Bounds on ground-state correlations in the Kondo lattice model on the two-leg ladder with flux π at n = 1

Spin-½ electrons move on an infinite one-dimensional lattice with sites A and B in each cell. Each site i also has a localized spin ½, labelled i′. Each cell's bonds, with the far end's cell offset in brackets, are of two types:
  α: A–A(1), with t = 1; B–B(1), with t = −1
  β (rungs): A–B, with t = 1.5
Each site has three bonds.

  H = −Σ_bonds t T_ij + Σ_sites J_K S_i·S_i′,

with T_ij = Σ_σ (c†_iσ c_jσ + h.c.), q_i = n_i − 1 and S_i the spin at i. Here J_K = −2. There is n = 1 electron per site, and e is the ground-state energy per site. What can be proved about ⟨S(A0)·S(A0′)⟩ and ⟨T(A0,A1)⟩ and about other local means, in any ground state averaged over the translations and point symmetries of H? Sites are named by position, so B1 is site B of cell 1.

Bounds and proved ranges are rounded outwards (lower ends down, upper ends up). Percentages and ratios come from the printed numbers.

Averaging also over spin rotations and the particle–hole symmetry changes none of the means bounded here. The state's expectation values (moments) have the given density, and obey four more kinds of constraint. Minimizing and maximizing a mean over all symmetric moments that do so is a semidefinite program, whose dual certifies the range. Symmetries may change signs of c, so within a type a hopping on a bond of opposite t counts with a minus sign.

Positivity: ⟨O†O⟩ ≥ 0 for every O on one bond, and for all linear combinations of the following. Operators are taken from windows: those of radius 0 to 2, counted in bonds, around the sites A0 B0 A1 hold 3, 7 and 11 sites. The largest supplies c_i; {b_i, S_i′ c_i}. That of radius 1 supplies S_i; {n_i, n_i², S_i S_i′}; c_i c_i; c†_i c_j; c_i c_j; q_i c_j; S_i c_j; c†_i c_j c_j; q_i c_l. Here a pair i, j is a bond; l is two bonds from i; b_iσ = (2n_i,−σ − 1)c_iσ. Adjoints and all spin components are included, and an index may be primed. These involve 691 moments and give e ≥ −2.1563.

Energy: a ground state lies below every trial state. Uncorrelated sites, filled at random so as to minimize just the on-site terms, have energy −0.5. A Fermi sea among frozen local spins (hardly any net spin) gives e ≤ −2.0938. Matrix-product states of bond dimension 16, 40 and 100 give e ≤ −2.1142, −2.1352 and −2.1372. So the moments' energy is held below −2.1372.

Stationarity: ⟨[H, O]⟩ = 0 for every number-conserving O. A search among O of low degree gave 21 independent equations with no new moments, raising the bound to −2.1558.

Stability: the state is a ground state of H − μN for some chemical potential μ, so ⟨O†[H − μN, O]⟩ ≥ 0. This is imposed for linear combinations of one-site operators from the window of radius 1. Particle–hole symmetry allows μ = 0, so they may add or remove particles. For Hermitian O it is the sum rule ⟨[O, [H, O]]⟩ ≥ 0:
  O = q(A0) gives 1.5⟨T(A0,B0)⟩ + 2⟨T(A0,A1)⟩ ≥ 0;
  O = Sᶻ(A0) gives (4/3)⟨S(A0)·S(A0′)⟩ + 0.375⟨T(A0,B0)⟩ + 0.5⟨T(A0,A1)⟩ ≥ 0.

The table has the proved ranges as constraints are added, and then as some are weakened again.
constraints | ⟨S(A0)·S(A0′)⟩ | ⟨T(A0,A1)⟩ | seconds
single bonds and energy | −0.3454 to 0.2293 | 0.488 to 2.000 | 0.1
positivity and energy | 0.0653 to 0.1295 | 0.732 to 0.996 | 3
+ stationarity | 0.0824 to 0.1050 | 0.820 to 0.901 | 4
+ stability | 0.0824 to 0.1034 | 0.820 to 0.901 | 4
all four, with the mean-field ceiling −2.0938 | 0.0604 to 0.1034 | 0.794 to 0.924 | 4
no energy ceiling | 0.0600 to 0.1034 | 0.794 to 0.924 | 4
no energy ceiling and no stability | −0.5660 to 0.2500 | −0.960 to 0.965 | 3
For ⟨S(A0)·S(A0′)⟩, stationarity narrows the range by 65%, and stability then narrows it by 7.1%. With no ceiling it is 2.1 times as wide, and there stability cuts 95% of the range. For ⟨T(A0,A1)⟩, stationarity narrows the range by 69%. With no ceiling it is 1.6 times as wide, and there stability cuts 93% of the range.

With all constraints, and P_ij = c†_i↑ c†_i↓ c_j↓ c_j↑ + h.c., the proved ranges are these, beside uncertified values.
mean | bonds apart | proved range | best trial state | mean field
⟨q(A0)²⟩ | 0 | 0.445 to 0.482 | 0.463 | 0.470
⟨T(A0,A1)⟩ | 1 | 0.820 to 0.901 | 0.842 | 0.866
⟨T(A0,B0)⟩ | 1 | 1.404 to 1.503 | 1.486 | 1.473
⟨S(A0)·S(A0′)⟩ | 0 | 0.0824 to 0.1034 | 0.0905 | 0.0614
⟨S(A0)·S(A1)⟩ | 1 | −0.121 to −0.053 | −0.074 | −0.085
⟨S(A0′)·S(A1′)⟩ | 1 | −0.679 to 0.234 | −0.143 | −0.250
⟨S(A0)·S(B0)⟩ | 1 | −0.244 to −0.192 | −0.228 | −0.219
⟨S(A0′)·S(B0′)⟩ | 1 | −0.718 to −0.053 | −0.666 | −0.250
⟨S(A0′)·S(B1′)⟩ | 2 | −0.275 to 0.250 | 0.120 | 0.250
⟨S(A0′)·S(A2′)⟩ | 2 | −0.722 to 0.250 | 0.037 | 0.250
⟨S(A0)·S(A2)⟩ | 2 | −0.095 to 0.105 | 0.002 | 0.015
⟨q(A0) q(B0)⟩ | 1 | −0.292 to −0.230 | −0.272 | −0.271
⟨q(A0) q(A1)⟩ | 1 | −0.123 to −0.060 | −0.087 | −0.094
⟨q(A0) q(B1)⟩ | 2 | −0.035 to 0.031 | −0.003 | 0.000
⟨q(A0) q(A2)⟩ | 2 | −0.074 to 0.070 | −0.002 | −0.0004
⟨P(A0,A1)⟩ | 1 | 0.052 to 0.132 | 0.087 | 0.094

The sign of the spin correlation is antiferromagnetic for ⟨S(A0)·S(A1)⟩, ⟨S(A0)·S(B0)⟩ and ⟨S(A0′)·S(B0′)⟩, and ferromagnetic for ⟨S(A0)·S(A0′)⟩, and left open for ⟨S(A0′)·S(A1′)⟩, ⟨S(A0′)·S(B1′)⟩, ⟨S(A0′)·S(A2′)⟩ and ⟨S(A0)·S(A2)⟩. The ranges prove, for instance, ⟨T(A0,B0)⟩ > ⟨T(A0,A1)⟩, ⟨S(A0)·S(A1)⟩ > ⟨S(A0)·S(B0)⟩ and ⟨q(A0) q(A1)⟩ > ⟨q(A0) q(B0)⟩. They exclude the mean-field value of ⟨S(A0)·S(A0′)⟩. The energy itself is known to 1.1% of the 1.6372 gained over the uncorrelated sites: −2.1558 ≤ e ≤ −2.1372.